Barta's bound for the XY model on a 17-site fragment of the kagome lattice

For 17 spins 1/2, H = Σ (−SᵢˣSⱼˣ − SᵢʸSⱼʸ) over 22 bonds: 1–2, 2–4, 2–5, 3–4, 3–7, 4–5, 4–7, 5–6, 5–8, 6–8, 7–9, 9–11, 10–12, 10–13, 11–14, 11–15, 12–13, 13–14, 13–16, 14–15, 14–16, 16–17. Bound the lowest energy E with total Sᶻ = 1/2, and the step from E to the lowest energy with Sᶻ = 3/2.

Bounds are rounded outwards (lower ones down, upper ones up) unless marked “about”, and the stars' minima are rounded down. Errors and the step's range come from the printed bounds.

Every exchange element is −1/2, though the graph has odd loops, so E ≥ min Hψ/ψ for any ψ > 0 on the 24,310 configurations with 8 spins down. If a counts antiparallel bonds, ψ = 1 has Hψ/ψ = −0.5a. As a is at most 16 and averages 22×2×8×9/(17×16) = 198/17, −8 ≤ E ≤ −5.823.

Take ψ = tᵃ with t = 1.15. Exchanging an antiparallel bond's spins adds −½t^(the change in a) to the diagonal energy. The worst configuration at each a:
a | configurations | down spins of the worst | Hψ/ψ
16 | 520 | {1,4,6,7,10,11,14,16} | −½(8 + 6t⁻¹ + 2t⁻²) ≥ −7.365
15 | 1746 | {2,3,4,6,10,11,14,16} | −½(3t + 7 + 3t⁻¹ + 2t⁻²) ≥ −7.286
14 | 2926 | {1,3,5,6,9,13,14,16} | −½(4t² + t + 4 + 4t⁻¹ + t⁻²) ≥ −7.338
13 | 3914 | {1,5,6,7,9,13,14,16} | −½(4t² + 4t + 3 + t⁻¹ + t⁻²) ≥ −7.258
12 | 4286 | {1,3,6,8,9,13,14,16} | −½(8t² + t + 3t⁻¹) ≥ −7.170
11 | 3906 | {1,3,6,7,8,13,14,16} | −½(t³ + 8t² + 2t) ≥ −7.201
10 | 2955 | {2,3,4,5,13,14,15,16} | −½(2t³ + 6t² + 2t) ≥ −6.639
9 | 1964 | {2,3,4,5,7,13,14,16} | −½(2t³ + 7t²) ≥ −6.150
8 | 1131 | {1,2,3,4,7,13,14,16} | −½(t⁴ + 3t³ + 4t²) ≥ −5.801
7 | 566 | {3,6…10,12,13} | −½(t⁴ + 3t³ + 3t²) ≥ −5.140
6 | 242 | {2,4,5,6,8,11,14,15} | −½(t⁴ + 3t³ + 2t²) ≥ −4.479
5 | 102 | {1,2,3,4,7,10,12,13} | −½(2t⁴ + 3t³) ≥ −4.031
4 | 38 | {1,2,5,6,8,10,12,13} | −½(2t⁴ + 2t³) ≥ −3.270
3 | 10 | {1,10…16} | −½(t³ + 2t²) ≥ −2.083
2 | 2 | {2…9} | −½(t³ + t²) ≥ −1.422
1 | 2 | {1…8} | −½(t³) ≥ −0.761
So E ≥ −7.365. Raising t worsens the row a = 14, and lowering it a = 16. Numerically, those values of a hold 25% and 14% of the true state's weight.

For comparison, a star of d bonds with Sᶻ = m has its lowest level at −Δ/4 − ½√((d+1)²/4 + (Δ² − 1)m²) if |m| ≤ (d − 1)/2, where Δ = 0 is the zz coupling. Its polarized states, at Δd/4, lie higher. H is half the sum of the stars of 1, 2, 3 and 4 bonds around every site, with the minima −2/4, −½√(1.5² − 1×0.5²), −4/4 and −½√(2.5² − 1×0.5²), so E ≥ ½(−2×0.5 − 7×0.708 − 4×1 − 4×1.225) = −7.428.

The eigenvector certifies −6.63005 ≤ E ≤ −6.63004. Barta's and Rayleigh's bounds, each optimized, with parameters counted after symmetry and errors relative to that upper end:
  tᵃ (1 parameter): −7.350 (11%) and −6.417 (3.2%)
  a factor per bond and site (17 parameters, 0.3 s): −7.044 (6.2%) and −6.508 (1.8%)
  + pairs at distance 2 (28 parameters, 0.9 s): −6.790 (2.4%) and −6.582 (0.72%)
  + all pairs (56 parameters, 3 s): −6.677 (0.71%) and −6.62918 (0.013%)
Rayleigh's best t is about 1.303, and at its unrounded value Barta's bound is about −9.2.

With 7 spins down, such functions give [−6.54, −6.4668]. So by them alone the step lies between −6.54 + 6.62918 = 0.08918 and −6.4668 + 6.677 = 0.2102. That sector's eigenvector certifies [−6.46833, −6.46832], and the two eigenvectors narrow the difference to [0.16171, 0.16173].